The hyperfine ground state of a copper complex with 9 nuclei

A spin 1/2, S₁, has H = Σ A S₁·I (model values, MHz) with 1 × ⁶³Cu (I = 3/2, A = 30), 2 × ³¹P (I = 1/2, A = 10), 2 × ¹⁴N (I = 1, A = 3) and 4 × ¹⁴N (I = 1, A = −1). Bound the lowest energy E₀.

Bounds are rounded outwards (lower ones down, upper ones up), term by term in the sums for δ. Errors come from the printed bounds.

E₀ is at least the sum of the minima of H's parts, and for spins a ≤ b a dot product lies between −a(b+1) and ab. Nucleus by nucleus, E₀ ≥ −30×(1/2)×(3/2 + 1) − 2×10×(1/2)×(1/2 + 1) − 2×3×(1/2)×(1 + 1) − 4×1×(1/2)×1 = −60.5.

Call the groups' total spins S₂ to S₅. A star of bonds has no sign problem, so by Perron–Frobenius the ground state has each at its largest size, K = 3/2 for S₂, 2×1/2 = 1 for S₃, 2×1 = 2 for S₄ and 4×1 = 4 for S₅. Lieb–Mattis gives its total spin, S = |3/2 + 1 + 2 − 4 − 1/2| = 0. The collinear state gives E₀ ≤ −(1/2)×(30×3/2 + 10×1 + 3×2 + 1×4) = −32.5, and group by group E₀ ≥ −30×(1/2)×(3/2 + 1) − 10×(1/2)×(1 + 1) − 3×(1/2)×(2 + 1) − 1×(1/2)×4 = −54.

Slice the couplings into nested layers, each with one coupling to a sum of spins S(…):
  20 S₁·S₂ ≥ −20×(1/2)×(3/2 + 1) = −25
  7 S₁·S(2,3) ≥ −7×(1/2)×(5/2 + 1) = −12.25
  3 S₁·S(2,3,4) ≥ −3×(1/2)×(9/2 + 1) = −8.25
  −S₁·S₅ ≥ −1×(1/2)×4 = −2
So E₀ ≥ −47.5.

The negative couplings give at least −2, and the positive ones can be treated better. For spin 1/2 and A > 0 the ground state has every group up and the central spin down, mixed with single flip-flops. Its energy is −ΣAK/2 − δ, where the secular equation reads δ = Σ A²K/(2ΣAK + 2δ − A). Here 2ΣAK = 122 and A²K = 30²×3/2 = 1350, 10²×1 = 100, 3²×2 = 18. The right side falls with δ, so upper and lower bounds alternate, starting from half the largest A:
  δ ≤ 15 gives δ ≥ 1350/122 + 100/142 + 18/149 ≥ 11.06 + 0.7 + 0.12 = 11.88
  δ ≥ 11.88 gives δ ≤ 1350/115.76 + 100/135.76 + 18/142.76 ≤ 11.67 + 0.74 + 0.13 = 12.54
  δ ≤ 12.54 gives δ ≥ 1350/117.08 + 100/137.08 + 18/144.08 ≥ 11.53 + 0.729 + 0.124 = 12.383
  δ ≥ 12.383 gives δ ≤ 1350/116.766 + 100/136.766 + 18/143.766 ≤ 11.562 + 0.732 + 0.126 = 12.42
So E₀ ≥ −2 − (122/4 + 12.42) = −44.92.

From above, couple spins of sizes a and b to c (a ⊗ b → c), step by step. In a coupled state Sᵢ acts as gᵢS(X) (projection theorem), with g = 1 at first. Joining X to Y adds the energy G times the product S(X)·S(Y), where G = Σ A gᵢgⱼ over the bonds between them:
  Align S(3,4) to 3: g = 1/3 for spin 1 and 2/3 for spin 2.
  S₁ with S₂, 1/2 ⊗ 3/2 → 1: product (2 − 0.75 − 3.75)/2 = −1.25, G = 30, energy −37.5; g scales by (0.75 − 1.25)/2 = −1/4 and 5/4.
  S(1,2) with S(3,4), 1 ⊗ 3 → 4: product (20 − 2 − 12)/2 = 3, G = 10×(−1/4)×(1/3) + 3×(−1/4)×(2/3) = −4/3, energy −4; g scales by (2 + 3)/20 = 1/4 and 3/4.
  S(1,2,3,4) with S₅, 4 ⊗ 4 → 0: product (0 − 20 − 20)/2 = −20, G = −1×(−1/16) = 0.0625, energy −1.25.
So E₀ ≤ −37.5 − 4 − 1.25 = −42.75, with S = 0.

Diagonalizing 118 states certifies −44.565 ≤ E₀ ≤ −44.564 MHz. Measured from the upper end, and relative to the 12.064 that it gains below the collinear state, the errors are 132% for nuclei, 78% for groups, 24% for layers, 3.0% for δ and 15% for the coupled state.